Three electrons on a ring with two barriers

Three electrons (ħ = m = 1) move in the continuum on a ring of circumference 10, with −5 ≤ x ≤ 5, in the potential v(x) = χ[−1.5, −0.5] + 2χ[0.75, 1.25], where χ is 1 on its interval and 0 elsewhere. They have the softened Coulomb repulsion w(r) = 1/√(r² + 1) along the chord r = (10/π)|sin(πΔx/10)|. E is the lowest doublet without flux. What does a flux Φ of half a quantum do?

Bounds, including those on w and one-electron levels, are rounded outwards (lower ones down, upper ones up). Tabulated gaps come from the printed numbers.

The lowest one-electron levels are:
Φ | orbital | free wavenumber | energy to first order in v | certified at least
0 | 1 | 0 | 0 + 0.200 | 0.064
0 | 2, 3 | ±(1/5)π | 0.197 + 0.200 ± 0.059 | 0.272, 0.487
0 | 4, 5 | ±(2/5)π | 0.790 + 0.200 ± 0.137 | 0.882, 1.047
½ | 1, 2 | ±(1/10)π | 0.049 + 0.200 ± 0.160 | 0.068, 0.246
½ | 3, 4 | ±(3/10)π | 0.444 + 0.200 ± 0.057 | 0.603, 0.675
Dropping w gives E ≥ 2 × 0.064 + 0.272 = 0.400, and w ≥ w(10/π) ≥ 0.299 for each of three pairs raises that to 1.297.

A preliminary trial state gives E ≤ 1.82. Bazley's inequality w ≥ P[P(w + c)⁻¹P]⁻¹P − c holds for any projection P and shift c > 0. If P keeps the orbital products with energy under the cutoff 1.82 + 3c, all others stay at or above 1.82, and a finite matrix gives the bound. Projected singly, the pairs in the orbitals (1,1,2), even or odd under exchange, would trade means for harmonic means:
pair | number | ⟨w⟩ | 1/⟨1/(w + 0.15)⟩ − 0.15
(1,1) even | 1 | 0.596 | 0.529
(1,2) odd | 1.5 | 0.529 − 0.142 ≈ 0.387 | 0.370
(1,2) even | 0.5 | 0.529 + 0.142 ≈ 0.671 | 0.611
First order is about 0.400 + 0.596 + 1.5 × 0.387 + 0.5 × 0.671 ≈ 1.912. The cutoff 2.27 keeps 38 doublets and gives 1.811. The best trial state's main configurations in the first eight orbitals have these uncertified weights.
orbitals | energy | in that matrix's lowest state | in the best trial state
(1,1,2) | 2 × 0.064 + 0.272 = 0.400 | 0.8663 | 0.8597
(1,2,3) | 0.064 + 0.272 + 0.487 = 0.823 | 0.0969 | 0.0987
(1,1,5) | 2 × 0.064 + 1.047 = 1.175 | 0.0122 | 0.0128
(1,2,4) | 0.064 + 0.272 + 0.882 = 1.218 | 0.0108 | 0.0117
(2,3,3) | 0.272 + 2 × 0.487 = 1.246 | 0.0077 | 0.0082
(1,3,5) | 0.064 + 0.487 + 1.047 = 1.598 | 0.0027 | 0.0032
(2,3,4) | 0.272 + 0.487 + 0.882 = 1.641 | 0.0016 | 0.0020
all others | – | 0.0018 | 0.0037

Rayleigh–Ritz gives upper bounds, and gaps are relative to w's effect, 1.42.
c | cutoff | states | lower | upper | gap | time
0.15 | 2.27 | 38 | 1.8113 | 1.8201 | 0.62% | 30 ms
0.7 | 3.92 | 96 | 1.8156 | 1.8169 | 0.092% | 40 ms
2 | 7.82 | 312 | 1.81638 | 1.81650 | 0.0085% | 90 ms
5 | 16.82 | 1035 | 1.816433 | 1.816475 | 0.0030% | 0.91 s
So 1.816433 ≤ E ≤ 1.816475. Even without w, the enclosures of the orbital energies would leave a gap of 1.9×10⁻⁵. The trial state has ⟨Σw⟩ ≈ 1.33 and largest natural occupations 1.927, 0.995, 0.063, 0.007.

The same method encloses the other states.
state | bound without w | main orbitals and weight | lower | upper | minus E
lowest quartet at Φ = 0 | 0.823 | (1,2,3), 98% | 1.998780 | 1.998855 | [0.182305, 0.182422]
lowest doublet at Φ = ½ | 0.382 | (1,1,2), 86% | 1.787019 | 1.787068 | [−0.029456, −0.029365]
lowest quartet at Φ = ½ | 0.917 | (1,2,3), 97% | 2.120358 | 2.120414 | [0.303883, 0.303981]
The flux lowers the ground state by between 0.029365 and 0.029456. The ground state is a doublet at both fluxes.

Other repulsions give:
w | ground state at Φ = 0 | at Φ = ½ | shift
0.1/√(r² + 1) | doublet [0.55127, 0.55130] | doublet [0.53293, 0.53296] | [−0.01837, −0.01831]
0.25/√(r² + 1) | doublet [0.77229, 0.77233] | doublet [0.75214, 0.75219] | [−0.02019, −0.02010]
0.5/√(r² + 1) | doublet [1.13085, 1.13090] | doublet [1.10768, 1.10774] | [−0.02322, −0.02311]
1.5/√(r² + 1) | doublet [2.46738, 2.46746] | doublet [2.43173, 2.43181] | [−0.03573, −0.03557]